Young-diagram inequalities for an SU(3) strip with two sites, one triangle and one square per cell

For each n ∈ ℤ, the sites aₙ and bₙ have three states (colours), P swaps two sites, and

H = Σₙ [2 [P(aₙ, bₙ) + P(bₙ, aₙ₊₂)] + P(aₙ, aₙ₊₁) + P(aₙ, bₙ₊₁)].

Bound the ground-state energy per cell, e, in exact rationals.

Bounds and percentage ranges are rounded outwards (lower ends down, upper ends up), but values after ≈ are rounded to the nearest. The gap and percentages come from the printed bounds.

Averaged over n, let x = ⟨P(aₙ, bₙ)⟩, y = ⟨P(aₙ, aₙ₊₁)⟩, z = ⟨P(aₙ, bₙ₊₁)⟩ and u = ⟨P(bₙ, aₙ₊₂)⟩, so that e = 2x + y + z + 2u. A block here is two groups of sites, with one coupling inside each and one between them. The sum P(A) of all swaps in a group equals Σ(column − row) over the boxes of its Young diagram, which has at most three rows and is written by row lengths. The swaps across are P(A; B) = P(A ∪ B) − P(A) − P(B), and α⊗β → γ gives the diagrams of A, B and A ∪ B. A block's lowest level is a linear inequality on the means, and a linear program combines these.

Single bonds give x ≥ −1, y ≥ −1, z ≥ −1 and u ≥ −1, so e ≥ −2 − 1 − 1 − 2 = −6. Such blocks of three gain nothing in x, y, z and u alone.

Blocks of four sites:
- P(a₁, a₃; b₁, a₂) is least for [11]⊗[2] → [211], at −2 + 1 − 1 = −2, tied with [2]⊗[11] → [211] and [2]⊗[2] → [22], so x + 2y + u ≥ −2 (the last optimum had −4).
- P(a₁, a₂, a₄; b₂) is least for [21]⊗[1] → [211], at −2 − 0 = −2, so x + z + u ≥ −2 (was −3).
Then e = (1/2)x + (1/2)(x + 2y + u) + (x + z + u) + (1/2)u ≥ −1/2 − 1 − 2 − 1/2 = −4. An optimal point is x = −1, y = 0, z = 0, u = −1. Such blocks of five or six gain nothing in x, y, z and u alone.

Bring in the uncoupled p = ⟨P(aₙ, aₙ₊₂)⟩, which must cancel in the end:
- P(b₁, a₂, b₃, b₄; a₃) is least for [22]⊗[1] → [221], at −2 − 0 = −2, tied with [31]⊗[1] → [311], so x + y + z + u ≥ −2.
- P(a₁, b₁, a₂, b₃; a₃) is least for [22]⊗[1] → [221], at −2 − 0 = −2, tied with [31]⊗[1] → [311], so x + y + u + p ≥ −2.
- 2P(a₁, a₃; b₁) − P(a₁, a₃) is least for [11]⊗[1] → [111], at 2(−3 + 1) − (−1) = −3, tied with [2]⊗[1] → [21], so 2x + 2u − p ≥ −3.
Then e = (2/3)(x + y + z + u) + (1/3)(x + y + u + p) + (1/3)(x + z + u) + (1/3)(2x + 2u − p) ≥ −4/3 − 2/3 − 2/3 − 1 = −11/3 ≈ −3.6667. An optimal point is x = −2/3, y = 0, z = −1/3, u = −1, p = −1/3.

All two-group blocks of up to six among seven consecutive sites (ordered a₁, b₁, a₂, …), with 12 unknowns, give e ≥ −679/188 ≈ −3.6117 from 11 inequalities, a separate certificate that is not printed. The uncoupled p was picked with hindsight, by trying subsets of the means in this program's certificate.

From above, take products of antisymmetrized blocks. A swap is −1 inside one, and between blocks its mean is the chance of equal colours. Periods of 1, 2, 3 and 4 cells were searched.
- Single sites, repeated every two cells: give colour 1 to a₁, colour 2 to b₁, b₂ and colour 3 to a₂. Then x = 0, y = 0, z = 0 and u = 0, so e ≤ 0.
- Pairs, repeated every three cells: antisymmetrize b₁a₃ in colours {1, 2} and a₂b₂ in colours {1, 2}; give colour 3 to a₁, b₃. Then x = (2×0 − 1)/3 = −1/3, y = (2×0 + 1/2)/3 = 1/6, z = (2×0 + 1/2)/3 = 1/6 and u = (−1 + 2×0)/3 = −1/3, so e ≤ −1.
- Up to three sites, repeated every three cells: antisymmetrize a₁a₂b₂ in a singlet and b₁a₃b₃ in a singlet. Then x = (1/3 − 2×1)/3 = −5/9, y = (−1 + 2×1/3)/3 = −1/9, z = (−1 + 2×1/3)/3 = −1/9 and u = (−1 + 2×1/3)/3 = −1/9, so e ≤ −14/9 ≈ −1.5556.

Numerically, weighted clusters of 9 sites certify e ≥ −2.859 (1 s), and a matrix-product state of bond dimension 32 certifies e ≤ −2.455 (2 s). The gap between the rational bounds −679/188 (from all two-group blocks) and −14/9 is 2.06, about 46% of the best upper bound's depth below the infinite-temperature energy of 2. By the numerical bounds, the rational lower bound's own error is 36 to 57% of that gap.

The matrix-product state has x = −0.7236, y = −0.0205, z = −0.1220, u = −0.4330 and p = 0.2155 (uncertified). Its excess over −11/3, which includes its own error, is the sum of each inequality's slack times its multiplier:

inequality | slack | multiplier | product
x + y + z + u ≥ −2 | 0.7009 | 2/3 | 0.4673
x + y + u + p ≥ −2 | 1.0384 | 1/3 | 0.3461
x + z + u ≥ −2 | 0.7214 | 1/3 | 0.2405
2x + 2u − p ≥ −3 | 0.4713 | 1/3 | 0.1571

These products, from the rounded means, add up to 1.2110.

With coupling J on the x and u bonds, e = Jx + y + z + Ju. Keep to coupled pairs. Other blocks then matter too:
- P(a₁, a₃, b₃; a₂) is least for [21]⊗[1] → [211], at −2 − 0 = −2, so 2y + z ≥ −2.
- P(a₁, b₂, a₃, b₃; a₂) is least for [22]⊗[1] → [221], at −2 − 0 = −2, tied with [31]⊗[1] → [311], so x + 2y + z ≥ −2.
- P(b₁, a₂, a₄, b₄; a₃) is least for [22]⊗[1] → [221], at −2 − 0 = −2, tied with [31]⊗[1] → [311], so 2y + z + u ≥ −2.
- P(b₁, a₂, b₃, a₄, b₄; a₃) is least for [32]⊗[1] → [321], at 0 − 2 = −2, tied with [41]⊗[1] → [411], so x + 2y + z + u ≥ −2.

J | optimal x, y, z, u | e ≥
0 to 1/2 | 0, −1/2, −1, 0 | −3/2
1/2 to 1 | −1/2, 0, −1, −1/2 | −1 − J
1 to 4 | −1, 0, 0, −1 | −2J